The transverse-field Ising model on a 10-site fragment of the body-centred cubic lattice, at Γ = 4

With Pauli matrices on 10 sites, H = C − Γ Σ Xᵢ and C = Σ J ZᵢZⱼ over 14 bonds:
J = 1 on 1–5, 2–5, 4–9, 5–7, 5–8, 6–10
J = −1 on 1–3, 1–4, 2–3, 2–6, 3–7, 3–8, 4–7, 6–8
Bound the lowest energy E₀.

Bounds are rounded outwards (lower ones down, upper ones up), and the values g(b) are rounded down before they are summed. Errors come from the printed bounds.

C is least, −14, in 2 configurations, such as {1,2,3,4,6,7,8} down. So −14 − 10×4 = −54 ≤ E₀ ≤ −40, the energy with every X = 1. Give each site half of its bonds' energy, of size at most ½Σ|J|. Xᵢ anticommutes with that, so E₀ ≥ −2×√(4² + 0.5²) − 6×√(4² + 1.5²) − 2×√(4² + 2²) ≥ −42.639.

No off-diagonal element is positive, so E₀ ≥ min Hψ/ψ over configurations, for any ψ > 0 (Barta). Take ψ = r^(C/2) with r = 0.8853. If flipping site i raises C by 2bᵢ, then Hψ/ψ = Σ g(bᵢ) with g(b) = −b/2 − 4×0.8853ᵇ, which is at least −4.458 at b = 4, −4.276 at 3, −4.136 at 2, −4.042 at 1, −4 at 0, −4.019 at −1, −4.104 at −2, −4.265 at −3, −4.512 at −4. The worst configuration at each value of C:
C | configurations | down spins of the worst | Hψ/ψ
−14 | 2 | {1,2,3,4,6,7,8} | 2g(4) + 6g(3) + 2g(1) ≥ −42.656
−12 | 4 | {5,9} | 2g(4) + 5g(3) + 2g(1) + g(−1) ≥ −42.399
−10 | 6 | {5} | 2g(4) + 4g(3) + 2g(1) + 2g(−1) ≥ −42.142
−8 | 24 | {1,2,3,4,7,8} | 2g(4) + 3g(3) + 3g(1) + g(−1) + g(−3) ≥ −42.154
−6 | 50 | {4,5,9} | 2g(4) + 2g(3) + 3g(1) + 2g(−1) + g(−3) ≥ −41.897
−4 | 92 | {9} | g(4) + g(3) + 6g(1) + g(−1) + g(−4) ≥ −41.517
−2 | 198 | {1,2,3,7,8} | 2g(4) + 4g(1) + 2g(−1) + 2g(−3) ≥ −41.652
0 | 272 | {1,2,4,7,8} | g(4) + g(3) + 3g(1) + 3g(−1) + g(−3) + g(−4) ≥ −41.694
2 | 198 | {1,2,4…8} | 2g(3) + 2g(1) + 4g(−1) + 2g(−4) ≥ −41.736
4 | 92 | {3,9} | g(3) + 2g(1) + 5g(−1) + 2g(−4) ≥ −41.479
6 | 50 | {3,6,9} | g(3) + 2g(1) + 3g(−1) + 2g(−3) + 2g(−4) ≥ −41.971
8 | 24 | {1,2,4,5,7,8} | g(3) + g(1) + 3g(−1) + 3g(−3) + 2g(−4) ≥ −42.194
10 | 6 | {3,4,6} | 2g(1) + 2g(−1) + 4g(−3) + 2g(−4) ≥ −42.206
12 | 4 | {3,4,6,9} | g(1) + 2g(−1) + 5g(−3) + 2g(−4) ≥ −42.429
14 | 2 | {1,2,5,7,8} | 2g(−1) + 6g(−3) + 2g(−4) ≥ −42.652
So Barta's bound is E₀ ≥ −42.656.

The eigenvector certifies −40.94059 ≤ E₀ ≤ −40.94058. It has mean X ≈ 0.97, and weight ≈ 0.013 on the 2 minima of C. Optimized Barta and Rayleigh bounds, with sizes counted after symmetry, and errors from that upper end relative to the 0.94058 that it gains below −40:
  log ψ ∝ C (1 parameter): −42.650 (182%) and −40.921 (2.1%)
  a weight per bond (4 parameters): −42.597 (176%) and −40.921 (2.1%)
  + ZᵢZⱼ at distance 2 (10 parameters): −41.122 (19%) and −40.94010 (0.051%)
  + all ZᵢZⱼ (17 parameters): −41.004 (6.7%) and −40.94049 (<0.01%)
  + any function of each bᵢ (22 parameters): −40.967 (2.8%) and −40.94056 (<0.01%)
Minimizing ⟨H⟩ subject only to ⟨O†O⟩ ≥ 0 needs no enumeration. It gives −40.964 (2.5%; 56 moments) with O spanned by 1 and single Paulis, −40.964 (2.5%; 96 moments) with bond ZZ too and −40.94085 (0.029%; 444 moments, 0.2 s) with all bond strings.

The two simple lower bounds at other fields, each retuned:
Γ | anticommutation ≥ | r | Barta ≥ | E₀ ≤
0.25 | −14.28 | 0.46 | −14.40 | −14.14
1 | −17.53 | 0.6782 | −17.66 | −16.15
3 | −33.42 | 0.8526 | −33.45 | −31.33
10 | −101.10 | 0.9514 | −101.11 | −100.35